Three electrons in a double well, in one dimension

Three electrons (ħ = m = 1) move in the continuum on the whole line, in the potential v(x) = −6/cosh²((x + 1.5)/0.75) − 5/cosh²((x − 1.5)/0.75). They have the softened Coulomb repulsion w(r) = 1/√(r² + 0.0625). E is the lowest doublet.

Bounds, including those on v, orbital energies and Onsager's cost, are rounded outwards (lower ones down, upper ones up). Gaps come from the printed numbers.

Cutting the line at ±6 with Neumann conditions can only lower E, and v ≥ −0.001 outside. With one, two or three electrons out there, their repulsion dropped and the rest bounded as below, the energy is at least −7.066 − 0.001 = −7.067, −4.106 − 2 × 0.001 = −4.108 or −3 × 0.001 = −0.003. So a lower bound for |x| < 6 holds on the whole line, up to −7.067.

Inside the cuts, orbitals 1 to 8 have energies of at least −4.106, −3.307, −1.259, −0.730, −0.008, 0.083, 0.304, 0.660. Dropping w gives E ≥ −2 × 4.106 − 3.307 = −11.519.

Onsager: w is positive definite, so the three electrons with countercharges 1.1 and 0.8 at −1.5 and 1.5 have energy ≥ 0, self-terms included. In place of their repulsion, v gains 1.1w(|x + 1.5|) + 0.8w(|x − 1.5|), at a cost of ½(3 + 1.1² + 0.8²)w(0) + 0.88w(3) ≤ 9.993. The new levels inside the cuts give E ≥ −2 × 1.050 − 0.918 − 9.993 = −13.011, worse than dropping w.

A preliminary trial state gives E ≤ −8.62. Bazley's inequality w ≥ P[P(w + c)⁻¹P]⁻¹P − c holds for any projection P and shift c > 0. If P keeps the orbital products with energy under the cutoff −8.62 + 3c, all others stay at or above −8.62, and a finite matrix gives the bound. Projected singly, the pairs in the orbitals (1,1,2), even or odd under exchange, would trade means for harmonic means:
pair | number | ⟨w⟩ | 1/⟨1/(w + 0.3)⟩ − 0.3
(1,1) even | 1 | 2.321 | 1.890
(1,2) odd | 1.5 | 0.351 − 0.001 ≈ 0.350 | 0.340
(1,2) even | 0.5 | 0.351 + 0.001 ≈ 0.352 | 0.341
First order is about −11.519 + 2.321 + 1.5 × 0.350 + 0.5 × 0.352 ≈ −8.497. The cutoff −7.72 keeps twelve doublets and gives −8.930. The best trial state's main configurations in the first eight orbitals have these uncertified weights.
orbitals | energy | in that matrix's lowest state | in the best trial state (hard-wall orbitals)
(1,1,2) | −2 × 4.106 − 3.307 = −11.519 | 0.9967 | 0.9678
(1,2,5) | −4.106 − 3.307 − 0.008 = −7.421 | left out | 0.0083
(2,3,3) | −3.307 − 2 × 1.259 = −5.825 | left out | 0.0055
(1,2,7) | −4.106 − 3.307 + 0.304 = −7.109 | left out | 0.0033
(1,2,4) | −4.106 − 3.307 − 0.730 = −8.143 | 0.0008 | 0.0032
(1,2,8) | −4.106 − 3.307 + 0.660 = −6.753 | left out | 0.0017
(2,3,4) | −3.307 − 1.259 − 0.730 = −5.296 | left out | 0.0015
all others | – | 0.0025 | 0.0087

Rayleigh–Ritz with walls at ±6 gives upper bounds, and gaps are relative to w's effect, 2.88.
c | cutoff | Neumann states | lower | upper | gap | time
0.3 | −7.72 | 12 | −8.93 | −8.51 | 15% | 30 ms
1 | −5.62 | 37 | −8.78 | −8.59 | 6.6% | 30 ms
2 | −2.62 | 141 | −8.709 | −8.625 | 2.9% | 50 ms
3 | 0.38 | 342 | −8.681 | −8.634 | 1.6% | 90 ms
5 | 6.38 | 1074 | −8.661 | −8.641 | 0.69% | 0.53 s
At the fixed cutoff 0.38, c = 0.15 gives −8.753, c = 1.5 gives −8.702, c = 3 gives −8.681 and c = 3.3 gives only the omitted states' 0.38 − 3 × 3.3 = −9.52. Altogether −8.661 ≤ E ≤ −8.641.

Other repulsions give:
w | E
0.1/√(r² + 0.0625) | [−11.2179, −11.2164]
0.25/√(r² + 0.0625) | [−10.7766, −10.7692]
0.5/√(r² + 0.0625) | [−10.060, −10.037]
1.5/√(r² + 0.0625) | [−7.384, −7.327]